40 particles with the inverse-cube repulsion 1/r³ in a periodic 2D cell

40 identical classical particles lie in a periodic cell of area 40, which is a square. They and their images interact by v(r) = 1/r³. Enclose e₀, the least value of the energy per particle e.

Bounds, including those on the frustration, are rounded outwards (lower ones down, upper ones up). Gaps come from the printed bounds.

The edges are 6.325, 6.325, and the wave exp(2πik·x) with indices (n₁ n₂) has k² = q/40, where q = n₁² + n₂². Take Ewald's split v = s + w with s = ∫ exp(−τr²) τ^(1/2) dτ/Γ(3/2) over τ > π, and let a hat denote the Fourier transform. Then e = b + ½ Σ s(r) + ½ Σ m ŵ(k). The first sum is over a particle's partners and images, averaged over particles, and the second over k ≠ 0, with m = |Σ exp(2πik·x)|²/1600. The constant is b = [ŵ(0) − w(0)]/2 = 4.18879. Both sums are nonnegative, so e₀ ≥ 4.188.

A Bravais lattice fits if its reciprocal basis has integer indices with determinant ±40. The best found are:
basis | q | first three r (partners) | ½ Σ s | ½ Σ m ŵ | e, at most
(6 2) (1 7) | 40, 50 | 1 (2), 1.118 (4), 1.803 (4) | 0.1690 | 0.1094 | 4.4672
(4 5) (4 −5) | 41, 41 | 1.012 (4), 1.265 (2), 1.581 (2) | 0.1867 | 0.1190 | 4.4945
(1 6) (6 −4) | 37, 52 | 0.962 (2), 1.14 (2), 1.151 (2) | 0.1911 | 0.1207 | 4.5006
(2 6) (6 −2) | 40, 40 | 1 (4), 1.414 (4), 2 (4) | 0.20125 | 0.12677 | 4.5169
None of 304 numerical descents beats the first.

Following Delsarte and Yudin, move a function g(x) = Σ g_k cos(2πk·x)/40 from the first sum to the second. Both stay nonnegative if g lies below s summed over images and g_k ≥ −ŵ(k), and the bound rises by [g₀ − g(0)]/2. Linear programs find g, and Taylor bounds on boxes prove the inequality. Gaps are relative to the 0.278 between b and the upper bound. Unused waves have g_k = 0, so their ½ Σ m ŵ is dropped, which is listed for the best trial on the same scale. The relaxed (dual) optimum can give an unused wave an impossible m ≤ −0.002, and the first with k² < 5.5 is named.
q up to | waves | lower bound | gap | dropped | violated | seconds
13 | 44 | 4.227 | 86% | 39% | m(4 0) = −0.18 | 0.2
26 | 88 | 4.315 | 55% | 39% | m(5 2) = −0.33 | 0.2
41 | 136 | 4.340 | 46% | 17% | m(7 3) = −0.035 | 0.2
89 | 284 | 4.4477 | 7.0% | under 0.1% | m(9 3) = −0.11 | 0.5
130 | 420 | 4.4505 | 6.0% | under 0.1% | m(9 8) = −0.034 | 1.1
200 | 632 | 4.4507 | 5.9% | under 0.1% | m(11 9) = −0.016 | 1.1
So 4.4507 ≤ e₀ ≤ 4.4672.

Some waves of the best certificate, with m averaged over those related by symmetry (uncertified; 0 means zero within the solvers' tolerance):
indices | number | q | k | ŵ | ŵ + g_k | m, relaxed | m, trial
(1 0) | 4 | 1 | 0.158 | 7.30 | 7.95 | 0 | 0
(1 1) | 4 | 2 | 0.224 | 5.66 | 6.24 | 0 | 0
(2 0) | 4 | 4 | 0.316 | 3.84 | 4.28 | 0 | 0
(4 3) | 8 | 25 | 0.791 | 0.281 | 0.192 | 0 | 0
(5 1) | 8 | 26 | 0.806 | 0.253 | 0.165 | 0 | 0
(5 2) | 8 | 29 | 0.851 | 0.185 | 0.0928 | 0 | 0
(4 4) | 4 | 32 | 0.894 | 0.137 | 0.0504 | 0 | 0
(5 3) | 8 | 34 | 0.922 | 0.112 | 0.0283 | 0 | 0
(6 0) | 4 | 36 | 0.949 | 0.0915 | 0.012 | 0 | 0
(6 1) | 8 | 37 | 0.962 | 0.0829 | 0.011 | 0 | 0
(6 2) | 8 | 40 | 1.000 | 0.0618 | 0 | 0.0094 | 0.25
(5 4) | 8 | 41 | 1.012 | 0.0561 | 0 | 0.10 | 0
(6 3) | 8 | 45 | 1.061 | 0.0382 | 0 | 0.29 | 0
(7 0) | 4 | 49 | 1.107 | 0.0261 | 0 | 0.29 | 0
(5 5) | 4 | 50 | 1.118 | 0.0238 | 0 | 0.062 | 0.50
(7 1) | 8 | 50 | 1.118 | 0.0238 | 0 | 0.11 | 0.25
(6 4) | 8 | 52 | 1.140 | 0.0197 | 0 | 0.066 | 0
(7 2) | 8 | 53 | 1.151 | 0.0179 | 0.00050 | 0 | 0
(7 3) | 8 | 58 | 1.204 | 0.0113 | 0.0053 | 0 | 0
(6 5) | 8 | 61 | 1.235 | 0.00856 | 0.0076 | 0 | 0
Over all waves, and from unrounded values, the trial's ½ Σ (ŵ + g_k) m is 2% of the gap, and its pairs' s − g is the rest.

The infinite triangular crystal has e = 4.4464. This cell provably frustrates it, by between 0.0043 and 0.021 per particle.